How low can the lattice energy of rigid-ion CsLiS be, over all crystal structures?

Ions are modelled as classical hard spheres with central point charges: Cs⁺ of radius 1.7 Å, Li⁺ of radius 0.75 Å and S²⁻ of radius 1.85 Å. Two ions that don't overlap have the energy Z_i Z_j/r, with r in Å, so the unit is e²/(4πε₀ Å), about 14.4 eV. The radii only define a model, which needn't reproduce a real compound. Bound E₀, the infimum of the Ewald energy per formula unit over all periodic arrangements with the composition CsLiS, at any density and with any cell.

Bounds are rounded outwards (lower ones down, upper ones up), and the separate crystals' energies up. Gaps come from the printed bounds, as does the final percentage saved, which is rounded up.

Onsager spreads each charge over its ion's surface. By Newton's theorem no pair energy changes, and the total with the self-energies Z²/(2R) is a nonnegative field energy. So E₀ ≥ −(1/1.7 + 1/0.75 + 4/1.85)/2 ≈ −(0.5882 + 1.3333 + 2.1622)/2 ≥ −2.042. Shells of like sign may overlap, since that only lowers their repulsion. So the cations' shells can grow by δ if the anions' shrink by δ. The best δ solves 1/(1.7 + δ)² + 1/(0.75 + δ)² = 4/(1.85 − δ)², and δ = 0.18 gives E₀ ≥ −(1/1.88 + 1/0.93 + 4/1.67)/2 ≈ −(0.5319 + 1.0753 + 2.3952)/2 ≥ −2.002.

The contact distances are Cs–Cs 3.4, Cs–Li 2.45, Cs–S 3.55, Li–Li 1.5, Li–S 2.6, S–S 3.7, and the radius ratios are 0.92 and 0.41. Each structure type (or its antitype) below has its free parameters tuned within a range and is shrunk until ions touch. Only the nearest shells are listed.
type | S around Cs | S around Li | touching, to 0.5% | volume (Å³) | E, at most
PbFCl (c/a = 1.52) | 6 at 3.55, 8 at 5.88 | 4 at 2.60, 8 at 5.36 | Cs–S, Li–S | 77.9 | −1.7056
half-Heusler | 4 at 3.55, 12 at 6.80 | 4 at 3.55, 12 at 6.80 | Cs–S | 138 | −1.4193
The first is P4/nmm (origin choice 1) with a = 4.684 and c/a = 1.516, S at (0, 1/2, 0.16), Li at (0, 0, 0), Cs at (0, 1/2, 0.66). Separate crystals, (1/2) Cs₂S (fluorite type, −1.4193 each) + (1/2) Li₂S (fluorite type, −1.9379 each), give −1.6786.
The PbFCl type lies 0.2964 above the better smearing bound. No shells overlap in it, so all of that is field energy.

More generally, replace each pair energy by a smooth h_ij(r) that is no larger beyond contact. If the matrix of Fourier transforms ĥ_ij(k) is positive semidefinite, the sum of h over all pairs and self-pairs is a sum of squares over k, so E₀ ≥ −[h_CsCs(0) + h_LiLi(0) + h_SS(0)]/2. A semidefinite program takes h_ij as a Gaussian-smoothed pair energy plus a polynomial in r² times a Gaussian, and interval arithmetic verifies it. Its dual is the relaxed optimum, a set of neighbour shells (uncertified, and counted only above 0.02 neighbours) that no crystal need have. Gaps are relative to the best lattice energy found.
method | S touching Cs | S touching Li | h_CsCs(0), h_LiLi(0), h_SS(0) | lower bound | gap | seconds (per Gaussian width)
ionic radii | – | – | 0.588, 1.333, 2.162 | −2.042 | 20% | –
shifted radii | – | – | 0.5319, 1.0753, 2.3952 | −2.002 | 17% | –
degree 3 | 4.58 | 8.89 | 0.482, 0.954, 2.264 | −1.850 | 8.5% | 0.5
degree 7 | 3.79 | 7.3 | 0.472, 0.926, 2.217 | −1.808 | 6.0% | 0.8
degree 15 | 3.63 | 7.2 | 0.4694, 0.9303, 2.2041 | −1.8019 | 5.6% | 1.4
degree 23 | 3.62 | 7.2 | 0.4693, 0.9302, 2.2040 | −1.8018 | 5.6% | 3.0
So −1.8018 ≤ E₀ ≤ −1.7056.

nearest shells | relaxed optimum | PbFCl type
Cs around Cs | 3.29 at 6.50, 10.5 at 8.98 | 4 at 4.02, 4 at 4.68
Li around Cs | 4.4 at 3.66, 8.09 at 5.26 | 4 at 3.36, 4 at 5.24
S around Cs | 3.62 at 3.55, 6.87 at 6.00 | 6 at 3.55, 8 at 5.88
Li around Li | 6.76 at 2.47, 15 at 4.07 | 4 at 3.31, 4 at 4.68
S around Li | 7.2 at 2.60, 15.1 at 4.79 | 4 at 2.60, 8 at 5.36
S around S | 12.4 at 4.13, 11.7 at 6.45 | 4 at 4.02, 4 at 4.68
Without the hard cores between like charges, the gap grows by less than a hundredth of itself.

So forming CsLiS from the separate crystals above can save at most 7.4% of their lattice energy.